Bounds on the magnetization curve of the spin-1 Heisenberg antiferromagnet on the stacked maple-leaf lattice, J = (1, 1, 1, 1)

Spins 1 sit on the infinite stacked maple-leaf lattice (identical layers directly above each other). Its 3D cell has six sites (A1 to A6), and A4(0,−1,0) is A4 shifted by (0,−1,0) cells. Each cell's 21 bonds form four symmetry classes:
class 1, J₁ = 1: A1–A2, A1–A5, A2–A5, A3–A4, A3–A6, A4–A6 (in a layer, making triangles)
class 2, J₂ = 1: A1–A4(0,−1,0), A2–A6, A3–A5(−1,0,0) (in a layer, making dimers)
class 3, J₃ = 1: A1–A3(1,0,0), A1–A6(0,−1,0), A2–A3, A2–A4(0,−1,0), A4–A5(−1,0,0), A5–A6 (in a layer, making hexagons)
class 4, J₄ = 1: A1–A1(0,0,1), A2–A2(0,0,1), A3–A3(0,0,1), A4–A4(0,0,1), A5–A5(0,0,1), A6–A6(0,0,1) (between layers, making chains)
H = Σ J Sᵢ·Sⱼ − h Σ Sᶻᵢ counts each bond once, with ħ = 1. Bound the ground-state energy per site e at every h ≥ 0, and the field h* at which all spins become polarized.

Decimal bounds and ranges are rounded outwards (lower ends down, upper ends up), and the cone's coefficient of sin²θ up. Gaps come from the rounded bounds.

Let c₁, c₂, c₃, c₄ be the mean of ⟨S·S⟩ over each class, and m that of ⟨Sᶻ⟩. Then e = c₁ + (1/2)c₂ + c₃ + c₄ − hm. A piece with total spin T has Tᶻ ≤ T, so any rising line under its levels, plotted against T, is an operator inequality in Tᶻ. Averaged over the piece's symmetry copies, it holds for these means in any state. S₁, S₂, … are a piece's spins as listed, and a sum of spins shares its letter with its quantum number.

The bond A1–A2 has levels −2, −1, 1 at T = 0, 1, 2, so c₁ ≥ max[−2, 2m − 2, 4m − 3].
The bond A1–A4(0,−1,0) likewise gives c₂ ≥ max[−2, 2m − 2, 4m − 3].
The bond A1–A3(1,0,0) likewise gives c₃ ≥ max[−2, 2m − 2, 4m − 3].
The bond A1–A1(0,0,1) likewise gives c₄ ≥ max[−2, 2m − 2, 4m − 3].
(a) On the triangle {A1, A5, A3(1,0,0)}, T = S₁+S₂+S₃ gives S₁·S₂ + S₁·S₃ + S₂·S₃ = (1/2)T(T+1) − 3. Its lowest level for each T is −3, −2, 0, 3 at T = 0, 1, 2, 3, and Tᶻ averages to 3m. So
  c₁ + c₂ + c₃ ≥ max[−3, 3m − 3, 6m − 4, 9m − 6].
(b) The triangle {A1, A2, A5} has the levels of (a), and Tᶻ averages to 3m. So
  3c₁ ≥ max[−3, 3m − 3, 6m − 4, 9m − 6].
(c) On the square {A1, A3(1,0,1), A1(0,0,1), A3(1,0,0)} (opposite corners first), K = S₁+S₂, L = S₃+S₄ and T = K+L give K·L = (1/2)T(T+1) − (1/2)L(L+1) − (1/2)K(K+1). Its lowest level for each T is −6, −5, −3, 0, 4 at T = 0, 1, 2, 3, 4, and Tᶻ averages to 4m. So
  2c₃ + 2c₄ ≥ max[−6, 4m − 6, 8m − 7, 12m − 9, 16m − 12].
(d) On the 5-site piece {A1, A1(0,0,1), A1(0,0,−1), A5, A3(1,0,0)}, K = S₄+S₅, L = S₂+S₃+K and T = S₁+L give 2S₁·L + S₄·S₅ = T(T+1) − L(L+1) + (1/2)K(K+1) − 4. Its lowest level for each T is −6, −8, −9, −9, −1, 9 at T = 0, 1, 2, 3, 4, 5, and Tᶻ averages to 5m. So
  2c₁ + c₂ + 2c₃ + 4c₄ ≥ max[−9, 40m − 33, 50m − 41].

Minimizing e under these, with c₁ ≤ 1, c₂ ≤ 1, c₃ ≤ 1, c₄ ≤ 1 and |m| ≤ 1, gives a broken line:
h | optimal c₁, c₂, c₃, c₄ | optimal m | e ≥
0 to 3/2 | −1, 0, −2, −3/4 | 0 | −15/4
3/2 to 2 | −5/6, 0, −5/3, −1 | 1/6 | −7/2 − (1/6)h
2 to 8/3 | −3/4, −1/6, −4/3, −7/6 | 1/4 | −10/3 − (1/4)h
8/3 to 5 | −19/28, −1/2, −6/7, −19/14 | 9/28 | −22/7 − (9/28)h
5 to 7 | −2/3, −1/2, −5/6, −4/3 | 1/3 | −37/12 − (1/3)h
7 to 9 | −1/3, −1/6, −1/2, −1 | 1/2 | −23/12 − (1/2)h
9 to 11 | 0, 1/6, −1/6, −1/3 | 2/3 | −5/12 − (2/3)h
11 to 12 | 1/4, 1/2, 0, 0 | 3/4 | 1/2 − (3/4)h
above 12 | 1, 1, 1, 1 | 1 | 7/2 − h
As e is concave in h, and its slope is at least −1, only the corners need proof, each by a positive combination of the inequalities. For example:
  h = 0: e = (1/4)c₃ + (1/4)(c₁ + c₂ + c₃) + (1/4)c₁ + (1/4)(2c₁ + c₂ + 2c₃ + 4c₄) ≥ −1/2 − 3/4 − 1/4 − 9/4 = −15/4
  h = 5: e = (1/2)(c₄ − 2m) + (1/2)(c₁ + c₂ + c₃ − 3m) + (1/2)(c₁ − m) + (1/2)(c₃ + c₄ − 4m) ≥ −1 − 3/2 − 1/2 − 7/4 = −19/4
  h = 12: e = (1/2)(c₃ − 4m) + (c₄ − 4m) + (1/2)(c₁ + c₂ + c₃ − 9m) + (1/2)(c₁ − 3m) ≥ −3/2 − 3 − 3 − 1 = −17/2

Trial states give upper bounds. In the cone state the spins have azimuth 0° at A1, 120° at A2, 270° at A3, 150° at A4, 240° at A5, 30° at A6, advancing by 240°, 240° and 180° per cell along the axes, and one polar angle θ. So e ≤ −2.366 sin²θ + (7/2) cos²θ − h cos θ, which is least at cos θ ≈ 0.08524 h, up to 1.
State 1 has all spins up: c₁ = 1, c₂ = 1, c₃ = 1, c₄ = 1 and m = 1, so e ≤ 7/2 − h.

The pieces are added one at a time below. Gaps are relative to 2.366, the size of the trial energy at h = 0. The last column is what the inequalities allow once e is at most the trial energy, before that is rounded.
h | e ≥ from bonds | with (a) | with (b) | with (c) | with (d) | e ≤ | gap | m over its saturated value
0 | −7.000 | −5.500 | −5.000 | −4.500 | −3.750 | −2.366 (cone) | 58% | ≤ 0.44
2 | −7.000 | −5.500 | −5.000 | −4.500 | −3.834 | −2.536 (cone) | 55% | ≤ 0.56
4 | −7.000 | −5.500 | −5.000 | −4.500 | −4.429 | −3.047 (cone) | 58% | ≤ 0.68
6 | −7.000 | −5.667 | −5.334 | −5.084 | −5.084 | −3.900 (cone) | 50% | 0.03 to 0.77
8 | −7.500 | −6.500 | −6.167 | −5.917 | −5.917 | −5.093 (cone) | 35% | 0.21 to 0.86
10 | −8.500 | −7.500 | −7.167 | −7.084 | −7.084 | −6.627 (cone) | 19% | 0.40 to 0.94

Above h = 12 the lower bound equals the polarized state's energy, so h* ≤ 12. The cone is lower than that state up to h = 11.732. So 11.732 ≤ h* ≤ 12.000.